Four electrons on a sphere around a monopole

Four electrons move on a continuous sphere of radius R = 0.5 bohr, pierced evenly by two flux quanta (all Landau levels, no Zeeman term). In units of R and ħ²/mR², and with kinetic momenta π, H = Σ½πᵢ² + ΣV over six pairs, with V = 0.5/r along the chord r. E is the lowest level with S = 0, L = 4.

Bounds are rounded outwards (lower ones down, upper ones up). Gaps come from the printed numbers.

Shells l = 1, 2, 3, 4, … have energies 0.5, 2.5, 5.5, 9.5, … This symmetry first occurs in the configuration (1)³(2), and has 1, 4, 2, 3, 8, 2, 14, … multiplets at kinetic energies 4, 6, 7, 8, 9, 10, 11, … So r ≤ 2 gives E ≥ 4 + 6 × 0.25 = 5.5.

In Legendre polynomials 1/r = ΣPₖ and r = 4/3 − (4/5)P₁ − (4/21)P₂ − (4/45)P₃ − … By exchange symmetry and angular momentum J, that state and the first of some other symmetries have these numbers of pairs.
pair | J | ⟨1/r⟩ = ⟨P₀⟩ + ⟨P₁⟩ + … | ⟨r⟩ | S = 0, L = 4 | S = 1, L = 4 | S = 2, L = 2 | S = 1, L = 0
(1)², antisymmetric | 1 | 1 − 1/4 − 1/20 = 7/10 | 54/35 | 3/2 | 3/2 | 3 | 3/2
(1)², symmetric | 2 | 1 + 1/4 + 1/100 = 63/50 | 198/175 | 3/2 | 3/2 | 0 | 3/2
(1)(2), antisymmetric | 1 | 1 − 3/10 + 1/10 − 3/35 = 5/7 | 164/105 | 0 | 0 | 3/5 | 1
(1)(2), antisymmetric | 2 | 1 + 1/15 − 1/5 − 1/35 = 88/105 | 416/315 | 0 | 2/3 | 1 | 3/2
(1)(2), antisymmetric | 3 | 1 − 2/15 − 4/35 − 1/245 = 110/147 | 3224/2205 | 3/2 | 11/6 | 7/5 | 0
(1)(2), symmetric | 1 | 1 − 1/5 − 1/5 + 3/35 = 24/35 | 32/21 | 0 | 0 | 0 | 1/2
(1)(2), symmetric | 2 | 1 − 7/30 + 3/10 + 1/35 = 23/21 | 92/63 | 2/3 | 0 | 0 | 0
(1)(2), symmetric | 3 | 1 + 7/15 + 3/35 + 1/245 = 1144/735 | 416/441 | 5/6 | 1/2 | 0 | 0
For S = 0, L = 4, first order is 4 + 0.5 × (1.0500 + 1.8900 + 1.1224 + 0.7302 + 1.2971), so E ≤ 7.045. Bazley's V ≥ Π(ΠV⁻¹Π)⁻¹Π, with Π projecting on this configuration, puts 1/⟨r⟩ for ⟨1/r⟩, giving 4 + 0.5 × (0.9722 + 1.3258 + 1.0259 + 0.4565 + 0.8834) ≈ 6.332, but the untouched levels start at 6, so only that much is proved.

Projecting V + c on all products under a kinetic cut leaves the others above cut − 6c. For example 1/(V + 3.1) ≈ 0.281 − 0.0303P₁ − 0.0241P₂ − 0.0198P₃ − … Against Rayleigh–Ritz there, relative to the Coulomb shift 2.88:
cut | multiplets | c | lower | upper | gap | time
8 | 7 | 0.1 | 6.532 | 6.934 | 14% | 30 ms
10 | 18 | 0.5 | 6.677 | 6.907 | 8.0% | 70 ms
13 | 40 | 1 | 6.724 | 6.896 | 6.0% | 0.13 s
16 | 82 | 1.5 | 6.755 | 6.886 | 4.5% | 0.26 s
20 | 165 | 2.1 | 6.778 | 6.880 | 3.5% | 0.58 s
26 | 390 | 3.1 | 6.798 | 6.875 | 2.7% | 2.7 s
At the last cut c = 0 would give 6.739. Altogether 6.798 ≤ E ≤ 6.875. In the trial state's main configurations, the projected (and trial) state has weight 0.958 (0.947) in (1)³(2), 0.033 (0.040) in (1)²(2)², 0.003 (0.004) in (1)³(3), 0.003 (0.004) in (1)²(2)(3) and 0.001 (0.001) in (1)(2)³, and its pairs average P₁ ≈ −0.060 (−0.065), P₂ ≈ −0.006 (−0.011) and P₃ ≈ −0.009 (−0.012).

The same method encloses those other symmetries' lowest levels.
symmetry | first in | first order | lowest level | against E
S = 1, L = 4 | (1)³(2) | 4 + 0.5 × (1.0500 + 1.8900 + 0.5587 + 1.3719 + 0.7782) ≈ 6.824 | [6.641, 6.711] | 0.087 to 0.234 below
S = 2, L = 2 | (1)³(2) | 4 + 0.5 × (2.1000 + 0.4286 + 0.8381 + 1.0476) ≈ 6.207 | [6.1905, 6.1938] | 0.6042 to 0.6845 below
S = 1, L = 0 | (1)³(2) | 4 + 0.5 × (1.0500 + 1.8900 + 0.7143 + 1.2571 + 0.3429) ≈ 6.627 | [6.510, 6.567] | 0.231 to 0.365 below